Vibrational levels v = 0 to 5 of ⁸⁹Y⁷⁹Br

The ¹Σ⁺ state of ⁸⁹Y⁷⁹Br, not rotating, is modelled in cm⁻¹ on the whole line by

H = −0.6815 d²/dx² + V, V = 25380y² + 500y³ + 1700y⁴ + 1800y⁵ + 1300y⁶, y = 1 − e⁻ˣ < 1.

Here x = 1.3(r − 2.577) for a bond length r in Å, and the reduced mass 41.807 u gives the kinetic coefficient K = 0.6815. V was fitted to CCSD(T)/def2-TZVPP energies from 2.34 to 2.88 Å (rms error 0.1 cm⁻¹ about its unrounded minimum) and made to keep a single well outside that range; the rounded numbers define H.

Enclose the eigenvalues E₀ < … < E₅. Could a single Morse curve have these 6 levels? All claims are about this model, not about experiment.

Bounds, including derived ones and any figure marked "at least", are rounded outwards (lower ones down, upper ones up). Unless stated otherwise, widths and differences come from the printed numbers.

A lower bound on E₅ from a trial function needs one on E₆ first. The Morse curve M = 25400(y + 0.0003)² − 2 lies under V, since V − M ≈ 1.998 − 15.24y − 20y² + 500y³ + 1700y⁴ + 1800y⁵ + 1300y⁶ is never negative for y ≤ 1 (Sturm's theorem). Its levels, 263.2146(v + ½) − 0.6815(v + ½)² − 2, are lower bounds by the min–max principle: E₀ ≥ 129.4, E₁ ≥ 391.2, E₂ ≥ 651.7, E₃ ≥ 910.9, E₄ ≥ 1168.6, E₅ ≥ 1425.0 and E₆ ≥ 1680.1.

As trial functions take φ_v = exp(−(192.97 − v)x − 193.4e⁻ˣ) L_v^(385.94 − 2v)(386.8e⁻ˣ), with L a Laguerre polynomial. They are the eigenfunctions of a Morse curve close to 25491(y + 0.000362)², and their mean energies ε and variances σ² are rational. Kato's inequalities, ε − σ²/(β − ε) ≤ E_v ≤ ε + σ²/(ε − α) for E_(v−1) ≤ α < ε < β ≤ E_(v+1), pass each level's best bound so far to its neighbour. Going down, the first step is 1428.88188 − 4.4669/(1680.1 − 1428.88188) for E₅. Going up from E₀ ≤ 131.3856, the first step is 393.23171 + 1.452/261.84611 for E₁.

v | ε | σ² | lower | upper
0 | 131.38551 | 0.6715 | 131.3829 | 131.3856
1 | 393.23171 | 1.452 | 393.2261 | 393.2373
2 | 653.89919 | 1.523 | 653.8933 | 653.9051
3 | 913.39324 | 1.420 | 913.3877 | 913.3988
4 | 1171.71910 | 2.003 | 1171.7113 | 1171.7269
5 | 1428.88188 | 4.4669 | 1428.8641 | 1428.8993

Lehmann's method uses all functions at once: if (H − λ)(H − 1680.1) is negative on a j-dimensional space, at least j levels lie between λ and 1680.1, and as at most 6 lie below that, E_(6−j) > λ. Take exp(−(187.97 + k)x − 193.4e⁻ˣ) for k = 0, …, N − 1, which span φ₀ to φ₅ at N = 6. With Ritz values from above, the widths, in parts per million of the fundamental (261.8 cm⁻¹), are as follows. The first row is the table above, and the others are taken before rounding. Only the first row's time includes optimizing the exponents.

functions | E₀ | E₁ | E₂ | E₃ | E₄ | E₅ | time
one each | 10 | 43 | 45 | 42 | 60 | 130 | 700 ms
N = 6 | <0.001 | <0.001 | 0.0050 | 4.6 | 12 | 59 | 8 ms
N = 10 | <0.001 | <0.001 | <0.001 | <0.001 | <0.001 | 0.77 | 10 ms
N = 14 | <0.001 | <0.001 | <0.001 | <0.001 | <0.001 | <0.001 | 10 ms

For v = 2 and 3, ε is provably below E_v (by up to 0.00045), so the mean alone would have been a false upper bound. The best of these enclosures for ⁸⁹Y⁷⁹Br, rounded outwards, are:

v | E_v | E_v − 2E_(v−1) + E_(v−2)
0 | [131.38317, 131.38318] | –
1 | [393.23113, 393.23114] | –
2 | [653.89964, 653.89965] | [−1.17947, −1.17943]
3 | [913.39340, 913.39341] | [−1.17477, −1.17473]
4 | [1171.71697, 1171.71698] | [−1.17021, −1.17017]
5 | [1428.87479, 1428.87480] | [−1.16577, −1.16573]

A Morse spectrum has equal second differences, so these levels are not one. Extrapolating it from the lowest three gives 10E₂ − 15E₁ + 6E₀ for v = 5. That lies in [1428.82832, 1428.82863], and is too low by at least 0.046 cm⁻¹.

Gaps and ratios use the printed bounds unless stated. Intermediate decimals and uncertified values are each rounded from full precision.